Bose–Hubbard model on the triangular lattice at fixed chemical potential: moment bootstrap

Each site of the infinite triangular lattice holds any number of bosons, n = b†b. A site has 6 neighbours.
H = −Σ_⟨ij⟩ (b_i†b_j + h.c.) + 10 Σ n_i(n_i − 1) − 13 Σ n_i.
Bound e, the lowest energy per site over all particle numbers.

Bounds and proved ranges are rounded outwards (lower ends down, upper ends up). Gaps come from the rounded bounds.

For a first lower bound, dropping (b_i − b_j)†(b_i − b_j) ≥ 0 from every bond leaves 10n(n − 1) − 19n on each site. For n = 0, 1, 2, … this convex function starts 0, −19, −18, 3, so e ≥ −19.

Trial states give the upper bounds −14.75 from a mean-field product with ⟨n⟩ = 1.28 and |⟨b⟩| = 0.92; −14.82 from a product of clusters of 4 sites.

The bootstrap works with the moments of a large periodic lattice's ground state, which stays a ground state when averaged over the space group, complex conjugation and the global phase. Let 1 be a neighbour of site 0, and average over the choices. Then
e = −13⟨n⟩ + 10⟨b†²b²⟩ − 6⟨b₀†b₁⟩.
Minimizing this under constraints that the ground state obeys gives a lower bound. For any operators O, the matrix ⟨O†O′⟩ is positive (positivity), and ⟨[H, O]⟩ = 0 (stationarity). As no O can lower the energy, the matrix G(O, O′) = ½⟨O†[H, O′] + O′†[H, O]⟩ is positive too (stability). For example,
G(b, b) = 13⟨n⟩ − 20⟨b†²b²⟩ + 6⟨b₀†b₁⟩
G(b†, b†) = −13 + 27⟨n⟩ + 20⟨b†²b²⟩ − 6⟨b₀†b₁⟩
G(n, n) = 6⟨b₀†b₁⟩
G(b², b²) = 6⟨b†²b²⟩ − 40⟨b†³b³⟩ + 12⟨b₀†²b₀b₁⟩
G(b†b², b†b²) = −7⟨b†²b²⟩ − 47⟨b†³b³⟩ − 20⟨b†⁴b⁴⟩ + 12⟨b₀†²b₀b₁⟩ + 6⟨b₀†³b₀²b₁⟩
G(b†², b†²) = −12 + 216⟨n⟩ + 234⟨b†²b²⟩ + 40⟨b†³b³⟩ − 24⟨b₀†b₁⟩ − 12⟨b₀†²b₀b₁⟩
G(b, b†b²) = −7⟨b†²b²⟩ − 20⟨b†³b³⟩ + 6⟨b₀†²b₀b₁⟩

The first rung is positivity for the operators 1, b₀², b₀³, and b, b† and n on site 0 and its 6 neighbours. Later rungs add stationarity and stability, which grow with the moments in use, and these groups of operators with their adjoints (not counting any that the first rung has):
hops (12 operators): b_i†b_j, n_j on bonds at site 0
far (24 operators): b within two steps
cubics (62 operators): b_i, n_i b_i, n_i b_j, b_i†b_j² on the hops' bonds
pairs (25 operators): b_i², b_i b_j there
quartics (37 operators): b_i†²b_i², b_i†²b_i b_j, n_i n_j there
integers: ⟨O†(n₀ − m)(n₀ − m − 1)O′⟩ is positive, for m = 0…3 and O of degree 2 or less
Each dual certificate is checked in interval arithmetic. Its residual is controlled by a priori bounds ⟨b†ᵏbᵏ⟩ ≤ 2.0, 1.9, 1.1, 0.68, … for k = 1, 2, …, which follow from G(bᵏ, bᵏ) ≥ 0.

Each row keeps the earlier constraints. Where there was a choice, the first column shows the gap that each candidate would leave, and the best was taken. Gaps to −14.82 are relative to the size of the best trial state's hopping energy, which is 5.10.
gap if added | added | moments | largest matrix | e ≥ | gap | seconds (other candidates excluded)
– | first rung | 9 | 8 | −21.03 | 122% | 0.02
– | stationarity and stability | 14 | 8 | −21.03 | 122% | 0.02
hops 25%, far 122%, cubics 32%, pairs 122%, quartics 69%, integers 82% | hops | 61 | 20 | −16.11 | 25% | 0.04
far 25%, cubics 19%, pairs 21%, quartics 12%, integers 25% | quartics | 168 | 57 | −15.44 | 12% | 0.2
far 12%, cubics 11%, pairs 12%, integers 12% | cubics | 406 | 57 | −15.40 | 11% | 0.7
far 9.8%, pairs 11%, integers 11% | far | 527 | 57 | −15.32 | 9.8% | 1
pairs 9.8%, integers 9.2% | integers | 527 | 57 | −15.29 | 9.2% | 1
– | pairs | 527 | 57 | −15.28 | 9.0% | 2
The last rung has 51 stationarity equations. Its gap is 22% without stability, 19%* without quartics, 14% without hops, 11% without cubics, 10% without far, 9.8% without integers, 9.2% without pairs and 9.2% without stationarity. An asterisk means that the solver stalled short of the optimum, and the entry is the best that was certified with those constraints or some of them.

Some optimal moments of the first and last rungs follow. They are uncertified, and quantities at an optimum use their unrounded values. Extremizing a moment on the last rung, with the energy held below the best trial state's, proves a range for it. A dash marks a first-rung moment that isn't in e.
moment | first rung | last rung | proved range
⟨n⟩ | 1.45 | 1.29 | 1.14 to 1.41
⟨b†²b²⟩ | 0.65 | 0.68 | 0.37 to 0.92
⟨b₀†b₁⟩ | 1.45 | 0.89 | 0.61 to 1.04
⟨n₀n₁⟩ | – | 1.61 | 1.27 to 1.91
⟨b†³b³⟩ | – | 0.09 | 0.02 to 0.14
At the last optimum, G(b, b†b²)² ≤ G(b, b) G(b†b², b†b²) reads 1.54² ≤ 8.48 × 1.98. The density is strictly between 1 and 2, which excludes a Mott insulator of integer filling. In all, −15.28 ≤ e ≤ −14.82. Fitted to the last rung's moments, the operator A ≈ b₀ + 1.89n₀b₀ − 0.37 Σ_j b_j + 0.095n₀ Σ_j b_j − 0.22 Σ_j n_j b_j has ⟨A†A⟩ = 0.0018 before rounding, against 1.3 for its first term alone, so its square is a nearly tight constraint.

With stationarity, stability, hops, quartics and cubics added, at other chemical potentials:
coefficient of Σ n | e ≥ | trial state's e | ⟨n⟩
−3 | −4.85 | −4.30 | 0.68 to 1.01
−8 | −9.58 | −9.03 | 0.88 to 1.20
−18 | −22.67 | −21.90 | 1.36 to 1.76
−23 | −31.20 | −30.39 | 1.63 to 2.01